An electron in a fourfold-symmetric island with 13 facets

In nm, the crystal is cut out by z ≥ 0, x + y + z ≤ 6, 2x + z ≤ 7 and x + y + 3z ≤ 12, with their images under x → −x, y → −y and x ↔ y. Bound the lowest eigenvalue λ of the continuum −∇² with hard walls, and the confinement energy 38.1λ/m meV for an effective mass of m = 0.2 electron masses.

Bounds are rounded outwards (lower ones down, upper ones up). Gaps, percentages and energies in meV come from the printed bounds.

facet | copies | corners | area | distance from (0, 0, 2) | copies×area/distance
z = 0 | 1 | (−7/2, −5/2, 0), (−5/2, −7/2, 0), (5/2, −7/2, 0), (7/2, −5/2, 0), (7/2, 5/2, 0), (5/2, 7/2, 0), (−5/2, 7/2, 0), (−7/2, 5/2, 0) | 47 | 2 | 47/2
x + y + z = 6 | 4 | (7/2, 5/2, 0), (5/2, 7/2, 0), (1, 2, 3), (2, 1, 3) | 3√3 | 4√3/3 | 9
2x + z = 7 | 4 | (7/2, −5/2, 0), (7/2, 5/2, 0), (2, 1, 3), (9/5, 0, 17/5), (2, −1, 3) | 109√5/20 | √5 | 109/5
x + y + 3z = 12 | 4 | (0, 0, 4), (9/5, 0, 17/5), (2, 1, 3), (1, 2, 3), (0, 9/5, 17/5) | 11√11/10 | 6√11/11 | 121/15

The volume is 94/3 + 16 + 109/3 + 44/5 = 1387/15, and a ball of that volume has a lower level (Faber–Krahn), so λ ≥ 1.254. A trial state that is constant on scaled copies of the surface gives λ ≤ π²Σ(area/distance)/(3×volume) ≈ π²×62.367/(3×92.467), at most 2.219.

The section at height z has the area S = 47 − 14z + z² for 0 ≤ z ≤ 3, −1 + 26z − 7z² for 3 ≤ z ≤ 17/5 and 288 − 144z + 18z² for 17/5 ≤ z ≤ 4. By Faber–Krahn in the plane it costs at least V = (2.4048255…)²π/S, so the lowest level of −f″ + Vf is a lower bound. With each slab's least V, integrate −f″ + Vf = 1.41f downwards from f(4) = 0:

down to z | largest S | V ≥ | −f′/f
3.75 | 1.125 | 16.1 | 5.16
3.5 | 4.500 | 4.03 | 2.60
3.25 | 9.563 | 1.89 | 1.65
3 | 14.00 | 1.29 | 1.15
2.75 | 16.06 | 1.13 | 0.836
2.5 | 18.25 | 0.995 | 0.604
2.25 | 20.56 | 0.883 | 0.409
2 | 23.00 | 0.789 | 0.228
1.75 | 25.56 | 0.710 | 0.047
1.5 | 28.25 | 0.643 | −0.146
1.25 | 31.06 | 0.584 | −0.370
1 | 34.00 | 0.534 | −0.654
0.75 | 37.06 | 0.490 | −1.07
0.5 | 40.25 | 0.451 | −1.80
0.25 | 43.56 | 0.417 | −3.81
0 | 47.00 | 0.386 | −147

With no node, λ ≥ 1.41. Among states even under x → −x and y → −y, Liu's Crouzeix–Raviart bound (9468 faces) puts the first two levels above 1.47 and 3.11. Given the second, Lehmann–Goerisch turns each Ritz upper bound into a lower one, here with polynomials on 59 tetrahedra:

degree | functions | lower | upper | gap/upper | time
2 | 65 | 1.55 | 1.69 | 8.3% | 10 ms
3 | 233 | 1.6165 | 1.6217 | 0.32% | 30 ms
4 | 570 | 1.61881 | 1.61969 | 0.054% | 60 ms
6 | 1987 | 1.61924 | 1.61940 | 0.0099% | 0.3 s

With 1.61924 ≤ λ ≤ 1.61940, the energy is 308.465 to 308.496 meV, of which Faber–Krahn proves 77% and the slices 87%. The lowest level that is odd under x → −x lies in [2.8042, 2.8063], by the same method, so it is 225.70 to 226.14 meV higher.